Handy–Bessis bounds for the potential 0.25/r³ + r² (five dimensions, ℓ = 2)

A particle in five dimensions has H = p² + V(r), with V = 0.25/r³ + r² and ħ = 2m = 1. Its angular momentum is ℓ = 2. Bound the lowest level of this sector, E₀.

Bounds, including derived ones, are rounded outwards (lower ones down, upper ones up). Widths and widening factors come from the printed numbers.

The reduced radial function u obeys −u″ + Uu = Eu, with U = 0.25r⁻³ + 12r⁻² + r², and vanishes at the origin faster than any power. The lowest state has no node, so μₜ = ∫rᵗu dr are the moments of a positive measure. For a test function h, (H − E)h = R with
  R = −h″ + (r² + 12r⁻² + 0.25r⁻³ − E)h.
At E = E₀, ∫Ru dr = 0. Taking h = rᵗ for any integer t gives
  μₜ₊₂ − Eμₜ − (t + 3)(t − 4)μₜ₋₂ + 0.25μₜ₋₃ = 0
With μ₀ = 1, in terms of E, μ₁, μ₋₁, μ₂ and μ₋₂,
  μ₋₃ = 4E − 4μ₂ − 48μ₋₂
  μ₋₄ = −160E − 4μ₁ + 4Eμ₋₁ + 160μ₂ + 1920μ₋₂
  μ₃ = Eμ₁ − 12μ₋₁ − 0.25μ₋₂
  μ₋₅ = −4 + 3840E + 96μ₁ − 96Eμ₋₁ − 3840μ₂ − 46080μ₋₂ + 4Eμ₋₂

Their Hankel matrix must be positive, also when weighted by r. Where that fails, some h has R > 0, which the integral above forbids at E₀. At E = 8,
  h = 3000r³ − 26000r² + 73000r − 71500 + 32000r⁻¹ − 5000r⁻² + 1000r⁻³ + r⁻⁴
  h″ = 18000r − 52000 + 64000r⁻³ − 30000r⁻⁴ + 12000r⁻⁵ + 20r⁻⁶
  R = 3000r⁵ − 26000r⁴ + 49000r³ + 136500r² − 534000r + 307750 + 614500r⁻¹ − 799749r⁻² + 294125r⁻³ − 22008r⁻⁴ − 1250r⁻⁵ + 242r⁻⁶ + 0.25r⁻⁷
R is positive for r > 0, with minimum 380 at r ≈ 1.96. As h > 0 too, the local energy E + R/h exceeds E, and E₀ > 8 (Barta).
The table has the best bounds found as more moments are used, each with an exactly checked h. Diagonalization guides the search for E. The interval's width is relative to the first excitation energy in this sector, E₁ − E₀ ≈ 4.01.

moments | matrix size | E₀ | width | seconds
r⁻⁴ to r² | 4 | ≥ 6.9 | — | 0.02
r⁻⁵ to r³ | 5 | ≥ 7.1 | — | 0.02
r⁻⁶ to r⁴ | 6 | ≥ 7.3 | — | 0.03
r⁻⁷ to r⁵ | 7 | ≥ 8.2 | — | 0.03
r⁻⁸ to r⁶ | 8 | [8.3, 14.3] | 1.5 | 0.05
r⁻⁹ to r⁷ | 9 | [8.3, 9.6] | 0.32 | 0.06
r⁻¹¹ to r⁹ | 11 | [8.89, 9.53] | 0.16 | 0.08
r⁻¹³ to r¹¹ | 13 | [8.96, 9.12] | 0.040 | 0.1
r⁻¹⁵ to r¹³ | 15 | [9.023, 9.055] | 0.0080 | 0.2
r⁻¹⁷ to r¹⁵ | 17 | [9.0407, 9.051] | 0.0026 | 0.3
r⁻²¹ to r¹⁹ | 21 | [9.04245, 9.04281] | 9.0×10⁻⁵ | 0.6

With moments from r⁻¹³ to r¹¹: leaving out the matrix weighted by r widens the interval to [8.0, 10.7], by a factor of 17.

E₀ is concave in the coefficient of r⁻³ in V, with slope ⟨r⁻³⟩. The same method gives E₀ ≥ 9.02547 at 0.15 and E₀ ≥ 9.05932 at 0.35. The chords to E₀ ≤ 9.04281 at 0.25 put ⟨r⁻³⟩ in [0.1651, 0.1734], and diagonalization gives 0.1691.

Let E* be the lowest level for ℓ = 3. With test functions h,
  R = −h″ + (r² + 20r⁻² + 0.25r⁻³ − E)h
  μₜ₊₂ − Eμₜ − (t + 4)(t − 5)μₜ₋₂ + 0.25μₜ₋₃ = 0
  μ₋₃ = 4E − 4μ₂ − 80μ₋₂
  μ₋₄ = −288E − 4μ₁ + 4Eμ₋₁ + 288μ₂ + 5760μ₋₂
  μ₃ = Eμ₁ − 20μ₋₁ − 0.25μ₋₂
At E = 10,
  h = 100r³ − 940r² + 3000r − 3720 + 2100r⁻¹ − 500r⁻² + 100r⁻³ + r⁻⁴
  h″ = 600r − 1880 + 4200r⁻³ − 3000r⁻⁴ + 1200r⁻⁵ + 20r⁻⁶
  R = 100r⁵ − 940r⁴ + 2000r³ + 5680r² − 26500r + 19805 + 38865r⁻¹ − 68649r⁻² + 35870r⁻³ − 6485r⁻⁴ + 675r⁻⁵ + 25r⁻⁶ + 0.25r⁻⁷
R is positive for r > 0, with minimum 12 at r ≈ 2.23. Also h > 0, so E* > 10.
Moments from r⁻²¹ to r¹⁹ put E* in [11.02827, 11.02887], and E* − E₀ in [1.98546, 1.98642].